LiH₃⁵⁺ as a zigzag: a lower bound from the local energy, built term by term

An electron moves around these fixed nuclei, with positions (x, y, z) in bohr:
  1: charge 3 at (0.1, 0.034, 0)
  2: charge 1 at (−0.35, −0.374, 0)
  3: charge 1 at (−0.95, −0.074, 0)
  4: charge 1 at (−1.4, −0.482, 0)
E is the ground-state energy. In atomic units, without the constant repulsion between the nuclei, H = −∇²/2 + V, where V is the sum over the nuclei of −(charge)/(distance from the nucleus). Write Δ for ∇².
A variational calculation with many Gaussians gives E ≈ −7.854 (computed). The task is to prove a lower bound without a basis set.

Terms that are alike share a coefficient, and are written as sums:
  Σ_A is over nucleus 1
  Σ_B is over nucleus 2
  Σ_C is over nucleus 3
  Σ_D is over nucleus 4
  Σ_K is over the pair (1, 2), 0.61 apart
  Σ_L is over the pair (3, 4), 0.61 apart
  Σ_M is over the pair (2, 3), 0.67 apart
Inside a sum, a is the electron's distance from the first nucleus and b from the second. So |∇a| = 1 and Δa = 2/a, and c = ∇a·∇b is the cosine of the angle between the directions to the two nuclei. Also r² = x² + y² + z².

The local energy of φ = exp(−S) is
  W = Hφ/φ = V + ΔS/2 − |∇S|²/2.
For any state ψ, integration by parts gives ⟨ψ|H − W|ψ⟩ = ∫|∇ψ − ψ∇φ/φ|²/2 ≥ 0, so E ≥ inf W (Barta's inequality). Here S must be finite inside the region. It may have cusps, but no kink across a surface, which would add a delta function to W. W is concave in the coefficients of S, so optimizing them is a convex problem with one constraint for each configuration, and only a few constraints are active. Adding a multiple of f to S changes W at the rate Δf/2 − ∇S·∇f. It can raise the best bound by at most its coefficient times the sum of these rates, weighted by the active constraints' Lagrange multipliers. Limits are for ε → 0⁺. Where W diverges, the constraint is that its leading coefficient is not negative, and the rates are those of that coefficient. The rates use the printed coefficients. Multipliers and optimized values are only computed. The multipliers add up to 1, apart from those where W diverges, and negligible ones are left out. “Proved” means that W ≥ the bound was verified for all configurations by interval arithmetic on boxes, with 1/r as a coordinate far away, and with each pole bounded through its coefficient. Proved bounds are rounded down, and the gaps and their percentages come from the bounds and E as printed.

Start with S = α Σ_A(a) + β Σ_B(a) + γ Σ_C(a) + δ Σ_D(a), a product of orbitals on all the nuclei. W's poles at the nuclei must not be negative, so α ≥ 3, β ≥ 1, γ ≥ 1 and δ ≥ 1. But far away all the ∇a are parallel, so |∇S|² tends to at least 36, and the best bound is only −18. S needs each cusp only near its own nucleus.

Each new term comes from a scan of simple ones, with additive constants sized from the variational calculation. Every candidate in turn is added, with all the coefficients roughly optimized, and one is picked by how close its bound comes to the computed E, with a penalty for a long formula. The other candidates shown are sampled afterwards, favouring those that gain, but leaving out any that beat it or nearly tie. Pairs of the candidates shown are tried too, though some may be skipped. A pair is kept only if it looks clearly better than those tried that include the term picked and have no tiny coefficient. The search also tries dropping a term that it added earlier, or changing any additive constant in it. These tries are reported only when they are adopted.

Round 1. About 360 candidates are tried for a term ηf, including these:
  f = Σ_M(ab/(a + b)), Δf = Σ_M(2a/(b(a + b)) + 2b/(a(a + b)) + 2c/(a + b) − 2a(2 + c)/(a + b)² − 2b(2 + c)/(a + b)² + 4ab(1 + c)/(a + b)³).
  f = z²/(0.05 + r²), Δf = 2/(0.05 + r²) − 14z²/(0.05 + r²)² + 8r²z²/(0.05 + r²)³.
  f = Σ_L(a/(0.5 + b)), Δf = Σ_L(2/(a(0.5 + b)) − 2a/(b(0.5 + b)²) − 2c/(0.5 + b)² + 2a/(0.5 + b)³).
  f = ln(5 Σ_A(exp(−1.5a)) + Σ_B(exp(−1.5a)) + Σ_C(exp(−1.5a)) + Σ_D(exp(−1.5a))).
With all the coefficients optimized again:
  f | best η | bound
  Σ_M(ab/(a + b)) | 1.5 | −10.55
  z²/(0.05 + r²) | no gain (meaning under about 1% of what is left to gain)
  Σ_L(a/(0.5 + b)) | −0.77 | −16.19
  ln(5 Σ_A(exp(−1.5a)) + Σ_B(exp(−1.5a)) + Σ_C(exp(−1.5a)) + Σ_D(exp(−1.5a))) | −2.4 | −8.12
Keep ln(5 Σ_A(exp(−1.5a)) + Σ_B(exp(−1.5a)) + Σ_C(exp(−1.5a)) + Σ_D(exp(−1.5a))), so that S = α Σ_A(a) + β Σ_B(a) + γ Σ_C(a) + δ Σ_D(a) + η ln(5 Σ_A(exp(−1.5a)) + Σ_B(exp(−1.5a)) + Σ_C(exp(−1.5a)) + Σ_D(exp(−1.5a))).
With η = −2.35, δ = −0.01, γ = 0, β = 0.06 and α = −0.02, E ≥ −8.13 is proved, which leaves a gap of 0.28 to the computed E.
At the optimum, the active constraints are:
  (1) (0.042, 0.163, 0.242), 0.28 from nucleus 1: multiplier 0.75
  (2) (−0.29, −0.57, 0), 0.20 from nucleus 2: multiplier 0.25

Round 2. About 350 candidates are tried for a term ζf, including these:
  f = ln(Σ_A(exp(−6a)) + Σ_B(exp(−6a)) + 0.03 Σ_C(exp(−6a)) + Σ_D(exp(−6a))).
  f = Σ_K(a/(1 + b)), Δf = Σ_K(2/(a(1 + b)) − 2a/(b(1 + b)²) − 2c/(1 + b)² + 2a/(1 + b)³).
  f = Σ_L((a − b)²/(a + b)²), Δf = Σ_L(4(a − b)/(a(a + b)²) − 4(a − b)/(b(a + b)²) + 4(1 − c)/(a + b)² − 4(a − b)²/(a(a + b)³) − 4(a − b)²/(b(a + b)³) + 12(1 + c)(a − b)²/(a + b)⁴).
  f = ln(Σ_A(exp(−2.5a)) + Σ_B(exp(−2.5a)) + Σ_C(exp(−2.5a)) + 30 Σ_D(exp(−2.5a))).
  f = Σ_K(1/(a² + b²)), Δf = Σ_K(−12/(a² + b²)² + 8a²/(a² + b²)³ + 8b²/(a² + b²)³ + 16abc/(a² + b²)³).
  f = Σ_L(ab/(1 + a + b)), Δf = Σ_L(2a/(b(1 + a + b)) + 2b/(a(1 + a + b)) + 2c/(1 + a + b) − 2a(2 + c)/(1 + a + b)² − 2b(2 + c)/(1 + a + b)² + 4ab(1 + c)/(1 + a + b)³).
  f = √(0.5 + r²), Δf = 3/√(0.5 + r²) − r²/((0.5 + r²)√(0.5 + r²)).
With all the coefficients optimized again:
  f | rates at (1), (2) | weighted sum | best ζ | bound
  ln(Σ_A(exp(−6a)) + Σ_B(exp(−6a)) + 0.03 Σ_C(exp(−6a)) + Σ_D(exp(−6a))) | −0.86, −12 | −3.6 | −0.022 | −8.083
  Σ_K(a/(1 + b)) | 0.19, −2.1 | −0.38 | −0.48 | −7.972
  Σ_L((a − b)²/(a + b)²) | 0.020, 0.32 | 0.095 | 0.042 | −8.115
  ln(Σ_A(exp(−2.5a)) + Σ_B(exp(−2.5a)) + Σ_C(exp(−2.5a)) + 30 Σ_D(exp(−2.5a))) | 1.4, −1.7 | 0.63 | 0.067 | −8.086
  Σ_K(1/(a² + b²)) | 13, 13 | 13 | 0.0026 | −8.088
  Σ_L(ab/(1 + a + b)) | −0.011, 0.12 | 0.022 | 1.7 | −8.096
  √(0.5 + r²) | 0.65, −0.47 | 0.37 | 0.36 | −8.020
Keep Σ_K(a/(1 + b)), so that S = α Σ_A(a) + β Σ_B(a) + γ Σ_C(a) + δ Σ_D(a) + η ln(5 Σ_A(exp(−1.5a)) + Σ_B(exp(−1.5a)) + Σ_C(exp(−1.5a)) + Σ_D(exp(−1.5a))) + ζ Σ_K(a/(1 + b)).
With ζ = −0.5, η = −1.9, δ = 0.06, γ = −0.018, β = 0.06 and α = 0.84, E ≥ −7.978 is proved, which leaves a gap of 0.12.
At the optimum, the active constraints are:
  (1) (0.076, −0.02, 0.268), 0.27 from nucleus 1: multiplier 0.753
  (2) (−0.22, −0.82, 0), 0.46 from nucleus 2: multiplier 0.24
  (3) (−0.969, −0.071, 0), 0.019 from nucleus 3: multiplier 0.007

Round 3. About 350 candidates are tried for a term κf, including these:
  f = Σ_L((a − b)³), Δf = Σ_L(−6a²/b + 30a + 6b²/a − 30b − 12ac + 12bc).
  f = Σ_C(ln(0.5 + a²)), Δf = Σ_C(6/(0.5 + a²) − 4a²/(0.5 + a²)²).
  f = Σ_C(1/(0.5 + a²)), Δf = Σ_C(8a²/(0.5 + a²)³ − 6/(0.5 + a²)²).
  f = ln(Σ_A(exp(−2.5a)) + 0.7 Σ_B(exp(−2.5a)) + Σ_C(exp(−2.5a)) + Σ_D(exp(−2.5a))).
  f = Σ_M((a − b)³), Δf = Σ_M(−6a²/b + 30a + 6b²/a − 30b − 12ac + 12bc).
With all the coefficients optimized again:
  f | rates at (1), (2), (3) | weighted sum | best κ | bound
  Σ_L((a − b)³) | −0.12, −0.27, 40 | 0.12 | no gain
  Σ_C(ln(0.5 + a²)) | −0.32, −1.9, 5.8 | −0.66 | −0.10 | −7.931
  Σ_C(1/(0.5 + a²)) | 0.72, 1.8, −12 | 0.89 | 0.054 | −7.943
  ln(Σ_A(exp(−2.5a)) + 0.7 Σ_B(exp(−2.5a)) + Σ_C(exp(−2.5a)) + Σ_D(exp(−2.5a))) | −0.088, 3.5, −85 | 0.18 | 0.15 | −7.957
  Σ_M((a − b)³) | −0.30, −0.030, −68 | −0.71 | −0.0093 | −7.967
Keep Σ_C(ln(0.5 + a²)), so that S = α Σ_A(a) + β Σ_B(a) + γ Σ_C(a) + δ Σ_D(a) + η ln(5 Σ_A(exp(−1.5a)) + Σ_B(exp(−1.5a)) + Σ_C(exp(−1.5a)) + Σ_D(exp(−1.5a))) + ζ Σ_K(a/(1 + b)) + κ Σ_C(ln(0.5 + a²)).
With κ = −0.1, ζ = −0.48, η = −1.84, δ = 0.1, γ = 0.09, β = 0.04 and α = 0.926, E ≥ −7.933 is proved, which leaves a gap of 0.079.
At the optimum, the active constraints are:
  (1) (0.3, −0.14, 0), 0.27 from nucleus 1: multiplier 0.38
  (2) (−0.13, −0.02, 0.23), 0.33 from nucleus 1: multiplier 0.33
  (3) (−0.09, 0.34, 0), 0.36 from nucleus 1: multiplier 0.12
  (4) (−1.1, 0.08, 0), 0.21 from nucleus 3: multiplier 0.09
  (5) (−0.24, −0.74, 0), 0.38 from nucleus 2: multiplier 0.08

Round 4. About 340 candidates are tried for a term νf, including these:
  f = Σ_K(a/(0.5 + b)), Δf = Σ_K(2/(a(0.5 + b)) − 2a/(b(0.5 + b)²) − 2c/(0.5 + b)² + 2a/(0.5 + b)³).
  f = Σ_M(ln(a² + b²)), Δf = Σ_M(12/(a² + b²) − 4a²/(a² + b²)² − 4b²/(a² + b²)² − 8abc/(a² + b²)²).
  f = Σ_A(ln(0.5 + a)), Δf = Σ_A(2/(a(0.5 + a)) − 1/(0.5 + a)²).
  f = x²/√(0.05 + r²), Δf = −7x²/((0.05 + r²)√(0.05 + r²)) + 3r²x²/((0.05 + r²)²√(0.05 + r²)) + 2/√(0.05 + r²).
  f = z²/√(0.5 + r²), Δf = −7z²/((0.5 + r²)√(0.5 + r²)) + 3r²z²/((0.5 + r²)²√(0.5 + r²)) + 2/√(0.5 + r²).
  f = ln(Σ_A(exp(−3a)) + Σ_B(exp(−3a)) + 2 Σ_C(exp(−3a)) + Σ_D(exp(−3a))).
  f = Σ_K(1/(0.2 + ab)), Δf = Σ_K(−2a/(b(0.2 + ab)²) − 2b/(a(0.2 + ab)²) − 2c/(0.2 + ab)² + 2a²/(0.2 + ab)³ + 2b²/(0.2 + ab)³ + 4abc/(0.2 + ab)³).
With all the coefficients optimized again:
  f | rates at (1), (2), (3), (4), (5) | weighted sum | best ν | bound
  Σ_K(a/(0.5 + b)) | 0.31, 0.42, −0.23, −0.13, −1.4 | 0.11 | 0.068 | −7.926
  Σ_M(ln(a² + b²)) | −3.7, 4.0, −1.0, −4.0, −3.0 | −0.81 | −0.0076 | −7.927
  Σ_A(ln(0.5 + a)) | −0.25, −0.088, −1.1, −1.2, −1.6 | −0.49 | −0.043 | −7.918
  x²/√(0.05 + r²) | −3.6, 1.1, 1.8, −3.3, 1.2 | −0.99 | −0.0029 | −7.929
  z²/√(0.5 + r²) | 1.3, −0.34, 1.3, 0.76, 0.95 | 0.68 | no gain
  ln(Σ_A(exp(−3a)) + Σ_B(exp(−3a)) + 2 Σ_C(exp(−3a)) + Σ_D(exp(−3a))) | 0.65, −0.48, 2.4, −3.7, 2.6 | 0.25 | 0.026 | −7.928
  Σ_K(1/(0.2 + ab)) | 8.4, 1.1, 9.9, 3.9, 10 | 5.9 | 0.0035 | −7.912
Keep Σ_K(1/(0.2 + ab)), so that S = α Σ_A(a) + β Σ_B(a) + γ Σ_C(a) + δ Σ_D(a) + η ln(5 Σ_A(exp(−1.5a)) + Σ_B(exp(−1.5a)) + Σ_C(exp(−1.5a)) + Σ_D(exp(−1.5a))) + ζ Σ_K(a/(1 + b)) + κ Σ_C(ln(0.5 + a²)) + ν Σ_K(1/(0.2 + ab)).
With ν = 0.0035, κ = −0.1, ζ = −0.447, η = −1.84, δ = 0.1, γ = 0.09, β = 0.051 and α = 0.911, E ≥ −7.915 is proved, which leaves a gap of 0.061.

So far, S = 0.911 Σ_A(a) + 0.051 Σ_B(a) + 0.09 Σ_C(a) + 0.1 Σ_D(a) − 1.84 ln(5 Σ_A(exp(−1.5a)) + Σ_B(exp(−1.5a)) + Σ_C(exp(−1.5a)) + Σ_D(exp(−1.5a))) − 0.447 Σ_K(a/(1 + b)) − 0.1 Σ_C(ln(0.5 + a²)) + 0.0035 Σ_K(1/(0.2 + ab))
gives E ≥ −7.915. The gap is 0.78% of the binding energy, −E.

The search went further. Those steps are left out, as each gained little or was not proved, but they did lead to a better bound. The best one proved is E ≥ −7.902, which leaves a gap of 0.048, and comes from
  S = 0.707 Σ_A(a) + 0.04 Σ_B(a) + 0.073 Σ_C(a) − 0.3 Σ_D(a) − 2.093 ln(5 Σ_A(exp(−1.5a)) + Σ_B(exp(−1.5a)) + Σ_C(exp(−1.5a)) + Σ_D(exp(−1.5a))) − 0.42 Σ_K(a/(1 + b)) − 0.083 Σ_C(ln(0.5 + a²)) + 0.004 Σ_K(1/(0.2 + ab)) + 0.05 ln(Σ_A(exp(−3a)) + 0.2 Σ_B(exp(−3a)) + Σ_C(exp(−3a)) + Σ_D(exp(−3a))) + 0.4 Σ_D(√(0.5 + a²)).